The two lowest D levels of charges −1, −1, +3 with masses 4, 1, ∞, by a spectral homotopy

Particles 1, 2 and 3 have charges −1, −1, +3 and masses 4, 1, ∞, and move in continuous space. With ħ = 1,
H = p₁²/8 + p₂²/2 − 3/r₁ − 3/r₂ + 1/r₁₂,
where r₁ and r₂ are measured from particle 3.
The D sector has L = 2 and even parity. Its continuum starts at E∞ = −18, the 1s energy of the pair (1, 3). Enclose its lowest levels E₁ ≤ E₂, relative to the binding energies Bₖ = E∞ − Eₖ, taking the bound on E₃ from a homotopy.

Bounds and the final ranges are rounded outwards (lower ends down, upper ends up), but Ritz values along the path to the nearest. Gaps, shortfalls and margins come from the printed numbers, unless stated otherwise.

The start. Dropping 1/r₁₂ leaves the hydrogenic H(0), whose lowest D levels are at least −18.5000 (1s3d), −18.2813 (1s4d), −18.1800 (1s5d), −18.1250 (1s6d), −18.0919 (1s7d), −18.0704 (1s8d), −18.0556 (1s9d), −18.0450 (1s10d), −18.0372 (1s11d) and −18.0313 (1s12d).

The homotopy. H(t) = H(0) + t × 1/r₁₂ increases with t, so a lower bound on a level holds for all later t. Each step picks a t at which level j is still under the known bound ρ on level j + 1, and bounds level j by Temple's inequality, Eⱼ ≥ ⟨H⟩ − σ²/(ρ − ⟨H⟩), for a function of 170 terms with variance σ². It starts from H(0)'s level 6, and rounds each bound down:
t | known | ⟨H(t)⟩ | σ² | new
0.37 | E₆ ≥ −18.0704 | −18.07058 | 1.31e-8 | E₅ ≥ −18.0707
0.74 | E₅ ≥ −18.0707 | −18.07094 | 2.46e-8 | E₄ ≥ −18.0711
1 | E₄ ≥ −18.0711 | −18.08000 | 2.84e-8 | E₃ ≥ −18.0801
So the index falls from 6 to 3, and that level's Ritz value at t = 1 is −18.0800.

The lowest Ritz values along the path, in the homotopy's space of 170 terms:
t | E₁ | E₂ | E₃ | E₄ | E₅
0 | −18.5000 | −18.2812 | −18.1800 | −18.1250 | −18.0918
0.25 | −18.4201 | −18.2363 | −18.1513 | −18.1050 | −18.0772
0.5 | −18.3472 | −18.1953 | −18.1250 | −18.0868 | −18.0638
0.75 | −18.2813 | −18.1582 | −18.1013 | −18.0703 | −18.0517
1 | −18.2222 | −18.1250 | −18.0800 | −18.0556 | −18.0408

Temple and Lehmann. Take the bound on E₃ as ρ = −18.0801. No level lies between E₂ and ρ, so (H − E₂)(H + 18.0801) ≥ 0. Any ψ with ⟨H⟩ < −18.0801 and variance σ² then gives E₂ ≥ ⟨H⟩ − σ²/(−18.0801 − ⟨H⟩). Temple's bound uses the second Rayleigh–Ritz function, and Lehmann's the function that maximizes the right-hand side, among
ψ = [w₂²P(Ω) + w₁w₂P(Ω − 2) + w₁²P(Ω − 4)] exp(−12r₁ − 0.65r₂) + [w₂²P(Ω − 1) + w₁w₂P(Ω − 2)] exp(−9.2r₁ − 9.2r₂),
where wⱼ = xⱼ + iyⱼ, and each P(n) is any polynomial of degree n in r₁, r₂, r₁₂ (absent for n < 0). For φ = w₂² exp(−12r₁ − 0.65r₂), with θᵢ the angle at particle i,
Hφ/φ ≈ −18.211 − 1.05/r₂ + 1/r₁₂,
[H, r₁₂]φ/φ ≈ −3.25/r₁₂ + 3 cos θ₁ + 0.65 cos θ₂ + 2w₁/(w₂r₁₂),
so a factor 1 + 0.8r₁₂ cancels φ's pole at r₁₂ = 0. The table gives the Ritz upper bound, that function's variance, the two lower bounds, and the gap from Lehmann to Ritz.
Ω | terms | Ritz | σ² | Temple | Lehmann | gap/B₂ | seconds
1 | 5 | −18.101 | 0.00517 | −18.35 | −18.23 | 1.0 | 0.01
2 | 16 | −18.1225 | 8.60e-4 | −18.143 | −18.1287 | 0.050 | 0.04
3 | 38 | −18.12476 | 2.16e-4 | −18.1296 | −18.12536 | 0.0048 | 0.1
4 | 76 | −18.124985 | 3.44e-5 | −18.12576 | −18.12510 | 9.2e-4 | 0.3
5 | 135 | −18.125000 | 5.80e-6 | −18.12513 | −18.125031 | 2.5e-4 | 0.9
At Ω = 2, by the unrounded values, Lehmann gives up about 0.0011 in ⟨H⟩ to cut σ² from 8.60e-4 to 3.00e-4. Interval arithmetic certifies −18.125031 ≤ E₂ ≤ −18.125000, and the upper bound gives the scale B₂ ≈ 0.1250.

A certificate of 9 terms:
ψ = (1 − 0.058r₂ + 0.012r₁₂ − 0.0047r₁r₂ + 0.0047r₁r₁₂ − 0.0017r₁₂² − 0.0033r₂³ − 0.0000014r₁r₁₂² + 0.000067r₁₂³) w₂² exp(−12r₁ − 0.65r₂)
has ⟨H⟩ ≈ −18.124430 and σ² ≈ 4.99e-5. Subtracting 4.99e-5/0.04433 gives E₂ ≥ −18.12556, which is 0.0045 B₂ short of the upper bound. Refitting without each term in turn, with unrounded coefficients, multiplies the shortfall by 52, 3.7, 1.5, 1.1, 1.1, 1.3, 190, 1.0, 1.2.

Uncertified moments of three trial functions for E₂, where a cusp is the mean logarithmic slope of ψ at contact:
function | Ritz, Ω = 2 | Lehmann, Ω = 2 | Ritz, Ω = 5
⟨r₁⟩ | 0.1250 | 0.1250 | 0.1250
⟨r₂⟩ | 9.313 | 8.851 | 10.50
⟨r₁₂⟩ | 9.314 | 8.852 | 10.50
⟨1/r₁₂⟩ | 0.1399 | 0.1532 | 0.1250
cusp in r₁ (Kato's value: −12) | −12.00 | −12.00 | −12.00

Level 1. The lower bound on E₂, rounded down, now serves as ρ = −18.1251, with
ψ = [w₂²P(Ω) + w₁w₂P(Ω − 2) + w₁²P(Ω − 4)] exp(−12r₁ − 0.87r₂) + [w₂²P(Ω − 1) + w₁w₂P(Ω − 2)] exp(−9.2r₁ − 9.2r₂). Its first term has Hφ/φ ≈ −18.378 − 0.39/r₂ + 1/r₁₂.
Ω | terms | Ritz | σ² | Temple | Lehmann | gap/B₁ | seconds
0 | 1 | −18.201 | 0.00644 | −18.286 | −18.286 | 0.38 | 0.01
1 | 5 | −18.2205 | 8.52e-4 | −18.2295 | −18.2242 | 0.017 | 0.01
2 | 16 | −18.22211 | 1.47e-4 | −18.2237 | −18.22245 | 0.0015 | 0.05
3 | 38 | −18.222219 | 2.15e-5 | −18.22245 | −18.222290 | 3.2e-4 | 0.1
4 | 76 | −18.222225 | 4.59e-6 | −18.222273 | −18.222245 | 9.0e-5 | 0.3
5 | 135 | −18.2222258 | 8.86e-7 | −18.2222350 | −18.2222306 | 2.2e-5 | 1
At Ω = 2, by the unrounded values, Lehmann gives up about 2.5e-4 in ⟨H⟩ to cut σ² from 1.47e-4 to 5.59e-5. So −18.2222306 ≤ E₁ ≤ −18.2222258, and the upper bound gives the scale B₁ ≈ 0.2222.

A certificate of 8 terms:
ψ = (1 + 0.2r₂ + 0.016r₁₂ + 0.015r₂² − 0.032r₁r₂ + 0.032r₁r₁₂ − 0.0013r₁₂² + 0.0027r₂³) w₂² exp(−12r₁ − 0.87r₂)
has ⟨H⟩ ≈ −18.222199 and σ² ≈ 1.95e-5. Subtracting 1.95e-5/0.097099 gives E₁ ≥ −18.22240, which is 7.8e-4 B₁ short of the upper bound. Refitted without each term in turn, the shortfall grows by factors of 45, 6.0, 1.9, 1.2, 1.6, 1.6, 1.5, 1.4.

Where the slack in E₁ is. By quadrature, each range of the larger distance holds these shares of the Ritz function's probability and variance:
max(r₁, r₂) | probability at Ω = 4 | σ² at Ω = 2 | σ² at Ω = 4
below 0.04 | < 0.1% | < 0.1% | < 0.1%
0.04 to 0.5 | < 0.1% | 38.6% | 51.9%
0.5 to 5 | 50.0% | 49.4% | 37.5%
5 to 10 | 47.9% | 7.6% | 5.1%
above 10 | 2.1% | 4.4% | 5.5%

What the starting level buys:
start at t = 0 | steps in t | E₃ ≥ | margin over E₂'s upper bound, in B₂
E₃ ≥ −18.18 | none | −18.18 | too low
E₄ ≥ −18.125 | 0.495 | −18.1257 | too low
E₅ ≥ −18.0919 | 0.425, 0.85 | −18.0927 | 0.26
E₆ ≥ −18.0704 | 0.37, 0.74, 1 | −18.0801 | 0.36
E₇ ≥ −18.0556 | 0.33, 0.66, 0.985, 1 | −18.0801 | 0.36
E₈ ≥ −18.045 | 0.295, 0.59, 0.88, 1, 1 | −18.0801 | 0.36
E₉ ≥ −18.0372 | 0.27, 0.535, 0.8, 1, 1, 1 | −18.0801 | 0.36
E₁₀ ≥ −18.0313 | 0.245, 0.485, 0.73, 0.975, 1, 1, 1 | −18.0801 | 0.36
For comparison, Bazley's method, which replaces 1/r₁₂ by the inverse of the matrix of r₁₂ on 12 hydrogenic states, gives E₃ ≥ −18.0806, a margin of 0.36 B₂.

What follows. Far out, particle 2 feels −2/r, so B = 2/ν² defines an effective quantum number ν. The last 2 columns show how far each lower bound falls short of the best upper one, divided by that level's scale.
k | Bₖ | ν | H(0) | Lehmann
1 | 0.2222258 to 0.2222306 | 2.99994 to 2.99998 | 1.3 | 2.2e-5
2 | 0.125000 to 0.125031 | 3.9995 to 4.0000 | 1.3 | 2.5e-4